The binding threshold of a well with an algebraic tail in four dimensions

(a) A particle in four dimensions has H = −∇² + V with V = gP and P = 1/(1 + r²)² − (5/2)/(1 + r²)³ (ħ²/2m = 1). Enclose the coupling g* > 0 above which it has a negative level with angular momentum ℓ = 3.
(b) As in (a), with P = 1/(1 + r²)² − 3/(1 + r²)³.
(c) As in (a), with P = 1/(1 + r²)² − 4/(1 + r²)³.

Bounds are rounded outwards (lower ones down, upper ones up). Gaps and percentages come from the rounded numbers as printed.

(a) Writing ψ = r³Yf(r), with Y a spherical harmonic, makes f a radial function in 10 dimensions, with ∇²f = f″ + 9f′/r and weight r⁹. Put y = 1/(1 + r²) ∈ (0, 1], so that y′ = −2ry², r² = 1/y − 1 and P = y² − 5y³/2. For real W(r), integrating ‖f′ + Wf‖² by parts gives H = A†A + U, with A = d/dr + W and U = V + div W − W², where div W = W′ + 9W/r. As A†A ≥ 0, H ≥ inf U, and a number lies under U if the difference can be written with no negative term. If U ≥ 0 at some g, nothing binds there or at any smaller g.

At g = 128, W = r(7y + 14y²) has
  div W = 56y + 98y² + 56y³ and W² = 49y + 147y² − 196y⁴
  U = 7y + 79y² − 264y³ + 196y⁴ = 196y²(y − 7/10)² + (52/5)y(y − 213/260)² + 131y/6500 ≥ 0
so g* ≥ 128.

Take f = φ = y⁹. Averaging over the normalized φ², ⟨yⁿ⁺¹⟩/⟨yⁿ⟩ = (n + 13)/(n + 18), so ⟨y⟩ = 13/18, ⟨y²⟩ = 91/171 and ⟨y³⟩ = 91/228. Then
  kinetic = ⟨324y − 324y²⟩ = 234 − 3276/19 = 1170/19
  potential/g = ⟨y² − 5y³/2⟩ = 91/171 − 455/456 = −637/1368
so it binds once g > (1170/19)/(637/1368) = 6480/49, and g* ≤ 6480/49 < 132.3.

So 128.0 ≤ g* ≤ 132.3, a gap of 3.3% of g* itself. Numerically (uncertified) g* ≈ 131.53. On the same scale the lower bound misses it by 2.7%, and the upper by 0.59%.

(b) Put y = 1/(1 + r²) ∈ (0, 1], so that y′ = −2ry², r² = 1/y − 1 and P = y² − 3y³.

At g = 89, W = r(8y + 11y²) has
  div W = 64y + 82y² + 44y³ and W² = 64y + 112y² − 55y³ − 121y⁴
  U = 59y² − 168y³ + 121y⁴ = 121y²(y − 84/121)² + 83y²/121 ≥ 0
so g* ≥ 89.

Take f = φ = y⁸. Averaging over the normalized φ², ⟨yⁿ⁺¹⟩/⟨yⁿ⟩ = (n + 11)/(n + 16), so ⟨y⟩ = 11/16, ⟨y²⟩ = 33/68 and ⟨y³⟩ = 143/408. Then
  kinetic = ⟨256y − 256y²⟩ = 176 − 2112/17 = 880/17
  potential/g = ⟨y² − 3y³⟩ = 33/68 − 143/136 = −77/136
so it binds once g > (880/17)/(77/136) = 640/7, and g* ≤ 640/7 < 91.43.

So 89.00 ≤ g* ≤ 91.43, a gap of 2.7% of g* itself. Numerically (uncertified) g* ≈ 91.048. On the same scale the lower bound misses it by 2.2%, and the upper by 0.42%.

(c) Put y = 1/(1 + r²) ∈ (0, 1], so that y′ = −2ry², r² = 1/y − 1 and P = y² − 4y³.

At g = 54, W = r(7y + 10y²) has
  div W = 56y + 74y² + 40y³ and W² = 49y + 91y² − 40y³ − 100y⁴
  U = 7y + 37y² − 136y³ + 100y⁴ = 100y²(y − 3/4)² + 14y(y − 11/16)² + 49y/128 ≥ 0
so g* ≥ 54.

Take f = φ = y⁷. Averaging over the normalized φ², ⟨yⁿ⁺¹⟩/⟨yⁿ⟩ = (n + 9)/(n + 14), so ⟨y⟩ = 9/14, ⟨y²⟩ = 3/7 and ⟨y³⟩ = 33/112. Then
  kinetic = ⟨196y − 196y²⟩ = 126 − 84 = 42
  potential/g = ⟨y² − 4y³⟩ = 3/7 − 33/28 = −3/4
so it binds once g > 42/(3/4) = 56, and g* ≤ 56.

So 54.00 ≤ g* ≤ 56.00, a gap of 3.6% of g* itself. Numerically (uncertified) g* ≈ 55.762. On the same scale the lower bound misses it by 3.2%, and the upper by 0.43%.